Gap of a deformed AKLT model on a decorated square lattice

Put a spin 2 on each vertex of degree 4 of the square lattice (the hubs), and 5 spins 1 along each edge. Ω is the valence-bond state with one spin-½ singlet on each bond, and with its amplitudes multiplied by √2 for each spin 1 in the state Sᶻ = 0. H sums, over neighbouring pairs, the projector on their states that never occur in Ω, which is its unique ground state. Bound the gap Δ on all large tori.

All bounds and ranges are rounded outwards (lower limits down, upper ones up). The percentage width comes from the printed bounds.

A star is a hub with ℓ sites on each leg. Its zero-energy states are labelled by a free spin ½ at the end of each leg. Their Gram matrix is the hub's symmetrizer, with each site multiplying its leg's σᶻ by 0 and σˣ, σʸ by −1/2. Normalized to mean 1, it has the eigenvalues
ℓ = 1: 7/10 (×2), 5/6 (×6), 29/30 (×3), 1 (×2), 3/2 (×2), 17/10 (×1)
ℓ = 2: 147/160 (×2), 23/24 (×6), 479/480 (×3), 1 (×2), 9/8 (×2), 187/160 (×1)

Neighbouring stars share 2ℓ − 5 sites. Let δ be the cosine of the least nonzero angle between their zero-energy spaces, which such Gram matrices determine. The projectors P on the stars' excited states obey {P,P′} ≥ −δ(P + P′), and other pairs commute. So ΣP has a gap of at least 1 − 4δ:
ℓ | shared sites b | (1/2)ᵇ, for comparison | δ ≤ | 1 − 4δ ≥ | seconds, including any work on the star's gap below
3 | 1 | 0.500 | 0.501 | −1.004 | 0.09
4 | 3 | 0.125 | 0.126 | 0.496 | 0.3
5 | 5 | 0.0313 | 0.0313 | 0.874 | 0.2

The star with ℓ = 1 can be diagonalized. Its lowest sectors:
Sᶻ | states | zero modes | next level ≥
0 | 71 | 6 | 0.0707
1 | 65 | 4 | 0.0859
2 | 50 | 1 | 0.165
3 | 31 | 0 | 0.3723
4 | 15 | 0 | 1.1713
Longer legs are glued on one at a time, each sharing one site with the star. Parts with gaps e and e′, whose zero-energy spaces meet at cosine d, have a joint gap of at least [e + e′ − √((e − e′)² + 4ee′d²)]/2. A star's terms add up to at least eP, and no bond lies in more than two stars, so H ≥ (e/2)ΣP.
For ℓ = 4, a leg has e′ ≥ 0.3582. The steps have d ≤ 0.534, 0.52, 0.505, 0.501 and leave e ≥ 0.0474, 0.0332, 0.0241, 0.0177. So Δ ≥ 0.0177 × 0.496/2 ≥ 0.00438.
For ℓ = 5, a leg has e′ ≥ 0.2979. The steps have d ≤ 0.527, 0.515, 0.501, 0.501 and leave e ≥ 0.0473, 0.0331, 0.024, 0.0175. So Δ ≥ 0.0175 × 0.874/2 ≥ 0.00764.

Upper bound. Act on Ω with Σ(−1)ⁱuᵢOᵢ over the spins 1 of one edge, which by symmetry gives a state orthogonal to it. On that edge and its two hubs, Ω is an unknown mixture within 16 zero-energy states, so the trial energy lies between the extreme eigenvalues of a problem of that size:
O | u | trial energy
Sᶻ | 1, 1, 1, 1, 1 | 0.761 to 0.85
Sᶻ | 1, −1, 1, −1, 1 | 0.342 to 0.832
S⁺ | 1, 1, 1, 1, 1 | 0.259 to 0.331
S⁺ | 4, 4, 5, 4, 4 | 0.26 to 0.327

So the model is gapped, with 0.00764 ≤ Δ ≤ 0.327, a width of 98% of the upper bound.